The hyperfine ground state of an organic radical with 17 nuclei

A spin 1/2, S₁, has H = Σ A S₁·I (model values, MHz) with 1 × ¹³C (I = 1/2, A = 50), 9 × ¹H (I = 1/2, A = 1), 6 × ¹H (I = 1/2, A = −15) and 1 × ¹H (I = 1/2, A = −40). Bound the lowest energy E₀.

Bounds are rounded outwards (lower ones down, upper ones up), term by term in the sums for δ. Errors come from the printed bounds.

E₀ is at least the sum of the minima of H's parts, and for spins a ≤ b a dot product lies between −a(b+1) and ab. Nucleus by nucleus, E₀ ≥ −50×(1/2)×(1/2 + 1) − 9×1×(1/2)×(1/2 + 1) − 6×15×(1/2)×(1/2) − 40×(1/2)×(1/2) = −76.75.

Call the groups' total spins S₂ to S₅. A star of bonds has no sign problem, so by Perron–Frobenius the ground state has each at its largest size, K = 1/2 for S₂, 9×1/2 = 9/2 for S₃, 6×1/2 = 3 for S₄ and 1/2 for S₅. Lieb–Mattis gives its total spin, S = |1/2 + 9/2 − 3 − 1/2 − 1/2| = 1. The collinear state gives E₀ ≤ −(1/2)×(50×1/2 + 1×9/2 + 15×3 + 40×1/2) = −47.25, and group by group E₀ ≥ −50×(1/2)×(1/2 + 1) − 1×(1/2)×(9/2 + 1) − 15×(1/2)×3 − 40×(1/2)×(1/2) = −72.75.

Slice the couplings into nested layers, each with one coupling to a sum of spins S(…):
  49 S₁·S₂ ≥ −49×(1/2)×(1/2 + 1) = −36.75
  S₁·S(2,3) ≥ −1×(1/2)×(5 + 1) = −3
  −15 S₁·S₄ ≥ −15×(1/2)×3 = −22.5
  −40 S₁·S₅ ≥ −40×(1/2)×(1/2) = −10
So E₀ ≥ −72.25.

The negative couplings give at least −32.5, and the positive ones can be treated better. For spin 1/2 and A > 0 the ground state has every group up and the central spin down, mixed with single flip-flops. Its energy is −ΣAK/2 − δ, where the secular equation reads δ = Σ A²K/(2ΣAK + 2δ − A). Here 2ΣAK = 59 and A²K = 50²×1/2 = 1250, 1²×9/2 = 4.5. The right side falls with δ, so upper and lower bounds alternate, starting from half the largest A:
  δ ≤ 25 gives δ ≥ 1250/59 + 4.5/108 ≥ 21.18 + 0.04 = 21.22
  δ ≥ 21.22 gives δ ≤ 1250/51.44 + 4.5/100.44 ≤ 24.31 + 0.05 = 24.36
  δ ≤ 24.36 gives δ ≥ 1250/57.72 + 4.5/106.72 ≥ 21.656 + 0.042 = 21.698
  δ ≥ 21.698 gives δ ≤ 1250/52.396 + 4.5/101.396 ≤ 23.857 + 0.045 = 23.902
So E₀ ≥ −32.5 − (59/4 + 23.902) = −71.152.

From above, couple spins of sizes a and b to c (a ⊗ b → c), step by step. In a coupled state Sᵢ acts as gᵢS(X) (projection theorem), with g = 1 at first. Joining X to Y adds the energy G times the product S(X)·S(Y), where G = Σ A gᵢgⱼ over the bonds between them:
  Align S(1,5) to 1: g = 1/2, inner bonds −40×0.25 = −10.
  S(1,5) with S₂, 1 ⊗ 1/2 → 1/2: product (0.75 − 2 − 0.75)/2 = −1, G = 50×(1/2) = 25, energy −25; g scales by (2 − 1)/0.75 = 4/3 and −1/3.
  S(1,2,5) with S₄, 1/2 ⊗ 3 → 7/2: product (15.75 − 0.75 − 12)/2 = 1.5, G = −15×(2/3) = −10, energy −15; g scales by (0.75 + 1.5)/15.75 = 1/7 and 6/7.
  S(1,2,4,5) with S₃, 7/2 ⊗ 9/2 → 1: product (2 − 15.75 − 24.75)/2 = −19.25, G = 1×(2/21) = 2/21, energy −11/6.
So E₀ ≤ −10 − 25 − 15 − 11/6 = −311/6, with S = 1.

Diagonalizing 55 states certifies −57.383 ≤ E₀ ≤ −57.382 MHz. Measured from the upper end, and relative to the 10.132 that it gains below the collinear state, the errors are 191% for nuclei, 152% for groups, 147% for layers, 136% for δ and 55% for the coupled state. At total Sᶻ = 1, ⟨Sᶻ⟩ ≈ −0.188 for S₁, 0.168 for S₂, 2.750 for S₃, −1.488 for S₄ and −0.242 for S₅.